Classical Heisenberg spins on the stretched triangular lattice, with J₁, J₂, J₃ and J₄

The infinite stretched triangular lattice consists of the integer points (x, y) with x + y even, with metric R² = x² + 5y². Each site has a classical unit vector S in three dimensions, and H = Σ J Sᵢ·Sⱼ, counting each pair once, with couplings labelled by symmetry class.

class | R² | example | pairs per site
1 | 4 | (0,0) to (2,0) | 1
2 | 6 | (0,0) to (1,1) | 2
3 | 14 | (0,0) to (3,1) | 2
4 | 16 | (0,0) to (4,0) | 1

Bound the ground-state energy per site, E₀, for (J₁, J₂, J₃, J₄) = (8, 5, 1, 2), (−6, 3, 2, 2), (4, 4, 2, −1) and (−20, −22, 18, 17).

Decimal bounds are rounded outwards (lower ones down, upper ones up). The field that saturates the spins is rounded up, and gaps come from the printed bounds.

The Luttinger–Tisza method relaxes |S| = 1 on every site to ⟨|S|²⟩ = 1 on average. The energy is then a quadratic form in Fourier modes, so E₀ ≥ min λ(k), where λ is Λ = ½ Σ J e^(ik·r), summed over the separations r. Here k·r = ux + vy.
Λ = J₁ cos 2u + 2J₂ cos u cos v + 2J₃ cos 3u cos v + J₄ cos 4u

Symmetric points of the zone give:
k₁ = (0°, 0°): J₁ + 2J₂ + 2J₃ + J₄
k₂ = (90°, 90°): J₄ − J₁
k₃ = (0°, 180°): J₁ − 2J₂ − 2J₃ + J₄

For (8, 5, 1, 2), in terms of each class's mean C = ⟨Sᵢ·Sⱼ⟩, the energy per site is E = 8C₁ + 10C₂ + 2C₃ + 2C₄ ≥ −22. A squared sum of the spins a, b, c, … of a cluster is never negative, and averaging it over the cluster's symmetry images constrains these means. Brackets give the classes of its pairs. Elaborate squares can do better than simple ones, but are listed only where they match the best bound from λ.
On the 5-site cluster a (−2,0), b (0,0), c (2,0), d (−1,1), e (1,1) [ab, bc, de in class 1; ad, bd, be, ce in 2; ae, cd in 3; ac in 4], ⟨|a + 2b + c + d + e|²⟩ = 8 + 10C₁ + 12C₂ + 4C₃ + 2C₄, so L₁ = 4 + 5C₁ + 6C₂ + 2C₃ + C₄ ≥ 0.
On the triangle a (0,0), b (2,0), c (1,1) [ab in 1; ac, bc in 2], L₂ = ⟨|a + b + c|²⟩ = 3 + 2C₁ + 4C₂ ≥ 0.
On (0,0), (4,0), (1,1) [ac in 2; bc in 3; ab in 4], ⟨|a + 2b − c|²⟩ = 6 − 2C₂ − 4C₃ + 4C₄, so L₃ = 3 − C₂ − 2C₃ + 2C₄ ≥ 0. So E + 57/7 = (10/7)L₁ + (3/7)L₂ + (2/7)L₃ + (2/7)(1 − C₃) ≥ 0.
In floating point, λ = 22, −6, −2 at the symmetric points. A numerical search suggests the line k = (q, 180°). Along it, with t = cos q, λ = 16t⁴ − 8t³ − 4t − 6, which is least at t = 0.5684. The least found is −8.0726, at k = (55.4°, 180°). A grid of N steps along each reciprocal period misses at most B(2π/N)²/8, where B sums bounds on Λ's second derivatives in those phases. With B = 38, the grids N = 8, 64, 8192 (refined only where needed, in interval arithmetic) have the least λ = −7.6569, −8.0698, −8.0726, and so prove E₀ ≥ −10.6, −8.116, −8.0727.
Coplanar spins at azimuth k·r on the site at r, with k = (55.4°, 180°), all at polar angle 90° (as whenever none is given), have C = (−0.35511, −0.56784, 0.97113, −0.74780) and E ≤ −8.0726. So −8.0727 ≤ E₀ ≤ −8.0726. Relative to the size of the upper bound, the gaps were 173% (bonds), 0.87% (squares) and 0.0012% (Luttinger–Tisza, all from the grid and rounding). The lower bound used only ⟨|S|²⟩ = 1, so it holds for every mode. The uniform mode has eigenvalue 22, so at magnetization M, E ≥ −8.0727 + 30.0727M², and a field h ≥ 60.15, which adds −hM, saturates the spins.

For (−6, 3, 2, 2), E = −6C₁ + 6C₂ + 4C₃ + 2C₄ ≥ −18.
On the sites of L₃, ⟨|a + b + 2c|²⟩ = 6 + 4C₂ + 4C₃ + 2C₄, so L₄ = 3 + 2C₂ + 2C₃ + C₄ ≥ 0. So E + 14 = 2L₄ + 6(1 − C₁) + 2(1 + C₂) ≥ 0.
Here λ = 6, 8, −14 at the symmetric points. The least found is −14, at k₃.
Collinear spins with k = (0°, 180°) have C = (1, −1, −1, 1) and E = −14. So E₀ = −14. The gaps were 29% (bonds) and 0 (squares).

For (4, 4, 2, −1), E = 4C₁ + 8C₂ + 4C₃ − C₄ ≥ −17.
On the parallelogram a (0,0), b (2,0), c (−1,1), d (1,1) [ab, cd in 1; ac, ad, bd in 2; bc in 3], ⟨|a + b + c + d|²⟩ = 4 + 4C₁ + 6C₂ + 2C₃, so L₅ = 2 + 2C₁ + 3C₂ + C₃ ≥ 0. So E + 9 = 2L₅ + 2(1 + C₂) + 2(1 + C₃) + (1 − C₄) ≥ 0.
Here λ = 15, −5, −9 at the symmetric points. The least found is −9, at k₃.
Collinear spins with k = (0°, 180°) have C = (1, −1, −1, 1) and E = −9. So E₀ = −9. The gaps were 89% (bonds) and 0 (squares).

For (−20, −22, 18, 17), E = −20C₁ − 44C₂ + 36C₃ + 17C₄ ≥ −117.
On (−2,0), (0,0), (1,1) [ab in 1; bc in 2; ac in 3], L₆ = ⟨|a − b + c|²⟩ = 3 − 2C₁ − 2C₂ + 2C₃ ≥ 0.
On the sites of L₂, L₇ = ⟨|a + b − c|²⟩ = 3 + 2C₁ − 4C₂ ≥ 0.
On the sites of L₆, ⟨|a − b + 2c|²⟩ = 6 − 2C₁ − 4C₂ + 4C₃, so L₈ = 3 − C₁ − 2C₂ + 2C₃ ≥ 0. So E + 77 = 6L₆ + 2L₇ + 12L₈ + 17(1 + C₄) ≥ 0.
Here λ = −11, 37, 5 at the symmetric points. A numerical search suggests the line k = (q, 0). Along it, with t = cos q, λ = 136t⁴ + 144t³ − 176t² − 152t + 37, which is least at t = 0.7001. The least found is −73.5944, at k = (45.6°, 0°). With B = 280, the grids N = 8, 64, 8192 have the least λ = −73.5685, −73.5685, −73.5944, and so prove E₀ ≥ −95.2, −73.91, −73.5945.
Coplanar spins with k = (45.6°, 0°) have C = (−0.02094, 0.69966, −0.72897, −0.99912) and E ≤ −73.5942. So −73.5945 ≤ E₀ ≤ −73.5942. The gaps were 59% (bonds), 4.6% (squares) and 0.00041% (Luttinger–Tisza, all from the grid and rounding).